The scattering parameter of the tail 1/r¹⁰ outside a hard core in two dimensions, |m| = 1, bounded by its Born series

In the continuum in two dimensions, H = −∇² + g v(r) (ħ = 1, mass ½), with v(r) = 1/r¹⁰ outside a hard core at r = 1, where the wavefunction vanishes. At zero energy and |m| = 1 the radial function R approaches r − a/r. How tightly do N Born terms confine a at g = 3000 and g = −113, and what changes with |m| = 2?

Bounds are rounded outwards (lower ones down, upper ones up), as is the limit on the eigenvalues x, but coefficients in formulas go to the nearest. Percentages, except shares of μ, come from the printed numbers.

Expand r R = Σ(−g)ⁿfₙ from the free solution f₀ = r² − 1. Later orders are bounded and solve −fₙ₊₁″ + fₙ₊₁′/r = v fₙ with fₙ₊₁(1) = 0. Then a = 1 + m₀g − m₁g² + m₂g³ − …, with mₙ = fₙ₊₁(∞).

v f₀ = 1/r⁸ − 1/r¹⁰
f₁ = 1/120 − 1/(48r⁶) + 1/(80r⁸)
m₀ = 1/120 ≈ 0.008333333
v f₁ = 1/(120r¹⁰) − 1/(48r¹⁶) + 1/(80r¹⁸)
f₂ = 11/201600 − 1/(9600r⁸) + 1/(10752r¹⁴) − 1/(23040r¹⁶)
m₁ = 11/201600 ≈ 0.00005456349
v f₂ = 11/(201600r¹⁰) − 1/(9600r¹⁸) + 1/(10752r²⁴) − 1/(23040r²⁶)
f₃ = 211/494208000 − 11/(16128000r⁸) + 1/(2764800r¹⁶) − 1/(5677056r²²) + 1/(14376960r²⁴)
m₂ = 211/494208000 ≈ 4.269457×10⁻⁷
m₃ = 419/122204160000, m₄ ≈ 2.767309×10⁻¹¹, m₅ ≈ 2.235856×10⁻¹³, m₆ ≈ 1.806879×10⁻¹⁵

These are moments of a positive measure μ on the eigenvalues x of the Birman–Schwinger kernel K = √v (−∇²)⁻¹ √v, and a − 1 = ∫ g dμ/(1 + gx). Here Tr K = 1/80 = 0.0125 and Tr K² = 1/14400 ≈ 0.000069444, which exceeds each x², so 0 < x < 1/119. For g > −119, Jensen's inequality for dμ shows that 1 + (g/120)/(1 + 11g/1680) is below a for repulsion and above it for attraction. For x dμ it gives a ≤ 1 + g/120 − (11g²/201600)/(1 + 1477g/188760). For (1 − 119x)dμ, whose mean is (m₁ − 119m₂)/(m₀ − 119m₁) = 12997/6366360, it gives a ≥ 1 + 0.00243082g/(1 + 12997g/6366360) + 0.00590251g/(1 + g/119). With m₀m₂ − m₁² = 1/1722040320, m₀m₃ − m₁m₂ = 1/189510451200 and m₁m₃ − m₂² ≈ 4.7986×10⁻¹⁵, the two-point Gauss rule sharpens the first formula to 1 + (g/120 + 979g²/46267200)/(1 + 1001g/110160 + 8.26330×10⁻⁶ g²). Decimals are shown rounded, while these formulas, the Born sums and the bounds use unrounded ones. The tables use such rules for N moments, fixing nodes at the ends of the range as needed (Radau, Lobatto), and gaps are relative to a − 1 as found by direct integration.

At g = 3000 the series diverges, its radius being below m₀/m₁ ≈ 152.7:
N | Born sum | lower | upper | gap
1 | 26.00 | 1.95 | 26.0 | 948%
2 | −465.1 | 2.21 | 7.27 | 199%
3 | 11060 | 2.69 | 5.94 | 128%
4 | −266700 | 3.09 | 5.25 | 85%
5 | 6458000 | 3.14 | 3.87 | 29%
6 | −1.565×10⁸ | 3.458 | 3.83 | 15%
7 | 3.795×10⁹ | 3.464 | 3.573 | 4.3%
Direct integration (uncertified) gives 3.538, so the upper bound has 79% of the slack at N = 4.

At g = −113 the sector has no bound state, since 113 < 119:
N | Born sum | lower | upper | gap
1 | 0.05833 | −17.68 | 0.06 | 204%
2 | −0.6384 | −13.76 | −2.62 | 128%
3 | −1.254 | −12.59 | −5.95 | 76%
4 | −1.813 | −11.67 | −7.53 | 48%
5 | −2.323 | −9.28 | −7.678 | 18%
6 | −2.789 | −7.86 | −7.68874 | 2.0%
7 | −3.214 | −7.6954 | −7.689091 | 0.073%
Direct integration (uncertified) gives −7.689103, so the four-term sum misses by 68% and the Gauss rule by 1.8%.

With |m| = 2, R approaches r² − a/r², r²R = Σ(−g)ⁿfₙ, f₀ = r⁴ − 1 and −fₙ₊₁″ + 3fₙ₊₁′/r = v fₙ with fₙ₊₁(1) = 0:
v f₀ = 1/r⁶ − 1/r¹⁰
f₁ = 1/48 − 1/(32r⁴) + 1/(96r⁸)
m₀ = 1/48 ≈ 0.02083333
v f₁ = 1/(48r¹⁰) − 1/(32r¹⁴) + 1/(96r¹⁸)
f₂ = 1/11520 − 1/(4608r⁸) + 1/(6144r¹²) − 1/(30720r¹⁶)
m₁ = 1/11520 ≈ 0.00008680556
v f₂ = 1/(11520r¹⁰) − 1/(4608r¹⁸) + 1/(6144r²²) − 1/(30720r²⁶)
f₃ = 1/1935360 − 1/(1105920r⁸) + 1/(1474560r¹⁶) − 1/(2949120r²⁰) + 1/(20643840r²⁴)
m₂ = 1/1935360 ≈ 5.166997×10⁻⁷
m₃ = 1/309657600
Now Tr K = 1/96 ≈ 0.010417 and Tr K² = 1/23040 ≈ 0.000043403, so 0 < x < 1/151. For g > −151, 1 + (55447g/5944800)/(1 + 17g/14952) + (22801g/1981600)/(1 + g/151) ≤ a ≤ 1 + g/48 − (g²/11520)/(1 + g/168). At g = 3000 that is 8.9 ≤ a ≤ 22.1, around the integrated 13.7, a gap of 104% instead of 128%. The Gauss rule 1 + (g/48 + g²/17280)/(1 + g/144 + g²/241920) gives a ≥ 10.8. Numerically, the largest x is 1/157.9 instead of 1/123.7, and its share of μ 61% instead of 78%.